Particular solutions in a notched hexagon

The vertices are A(0, 0), B(5, 0), C(5, 1), D(6, 3), E(5, 5) and F(0, 4), anticlockwise. Enclose the lowest eigenvalues of the continuum −∇² with hard walls.

Bounds are rounded outwards (lower ones down, upper ones up), and the relative error ε is rounded up.

In polar coordinates about a corner, with θ = 0 on the next side and continuous across the polygon, write [ν] = J_ν(0.902r) sin νθ. If ν is a multiple of 180°/angle, this vanishes on both adjacent sides. The sum u of the terms below solves −∇²u = 0.902²u exactly, and is fitted to be small on the walls. Every fit starts from an accurate finite-element estimate of the level.

corner | angle | terms | r, θ at (3, 2.5) | value there
A | 90° | −1.94[2] − 1.67[4] | 3.905, 39.8° | −0.9928
B | 90° | −2.26[2] | 3.202, 38.7° | −1.0643
C | 206.57° | 0.59[0.871] + 0.99[1.743] − 3.21[2.614] + 1.56[3.486] | 2.500, 79.7° | 0.8276
D | 126.87° | 0.57[1.419] + 1.07[2.838] | 3.041, 72.9° | 0.1382
E | 105.26° | 2.2[1.710] − 1.28[3.420] | 3.202, 40.0° | 0.8490
F | 101.31° | 2.85[1.777] + 0.42[3.553] | 3.354, 63.4° | 1.2377

side | u at its midpoint, corner by corner | proved bound on its size along the side
AB | −0.043 − 0.399 − 0.223 + 0.655 = −0.010 | 0.021
BC | −0.3078 + 0.0235 + 0.8881 − 0.6125 = −0.0087 | 0.0090
CD | −0.5973 + 0.3407 + 0.7433 − 0.4838 = 0.0029 | 0.0083
DE | 0.1602 + 0.2443 − 0.2489 − 0.1490 = 0.0066 | 0.015
EF | 0.2652 − 0.3261 − 0.5051 + 0.5640 = −0.0020 | 0.0090
FA | −0.1498 + 1.0756 − 0.2689 − 0.6491 = 0.0078 | 0.016

On the disc of radius 2.05 about (3, 2.5), the angular mean of u is 0.995 J₀(0.902r), whose square integrates to 0.995²π×2.05²(J₀² + J₁²), with J₀ = 0.311 and J₁ = 0.582 at the rim. So ‖u‖ ≥ 2.38. Then ε = (wall maximum)√area/‖u‖ ≤ 0.021√24.5/2.38 ≤ 0.044, and Moler–Payne puts a level between 0.902²/(1 ± ε), in [0.779, 0.852]. It is λ₁, since finite elements prove λ₂ ≥ 1.75. Longer sums, with the wavenumber refitted, give:

terms | relative error ε | lower | upper | time
16 | 0.023 | 0.796 | 0.835 | 0.2 s
24 | 0.00044 | 0.81489 | 0.81562 | 0.2 s
32 | 0.00023 | 0.81507 | 0.81545 | 0.3 s
40 | 5.2×10⁻⁵ | 0.815216 | 0.815301 | 0.4 s
48 | 6.3×10⁻⁶ | 0.815253 | 0.815264 | 0.5 s

With one corner left out and all 32 terms placed at the others, ε is 0.042 without C (ν = 0.871), 0.0094 without D (ν = 1.419), 0.0036 without E (ν = 1.710), 0.0036 without F (ν = 1.777), 0.00016 without A (ν = 2) and 0.00014 without B (ν = 2).

Higher levels are enclosed in the same way, and numbered by finite-element bounds on their neighbours.

level | the one before ≤ | the next ≥ | ε, 48 terms | enclosure
2 | 0.816 | 2.29 | 1.4×10⁻⁵ | 1.766952 to 1.767003
3 | 1.77 | 3.08 | 4.5×10⁻⁵ | 2.31155 to 2.31176
4 | 2.32 | 3.57 | 1.4×10⁻⁵ | 3.123559 to 3.123648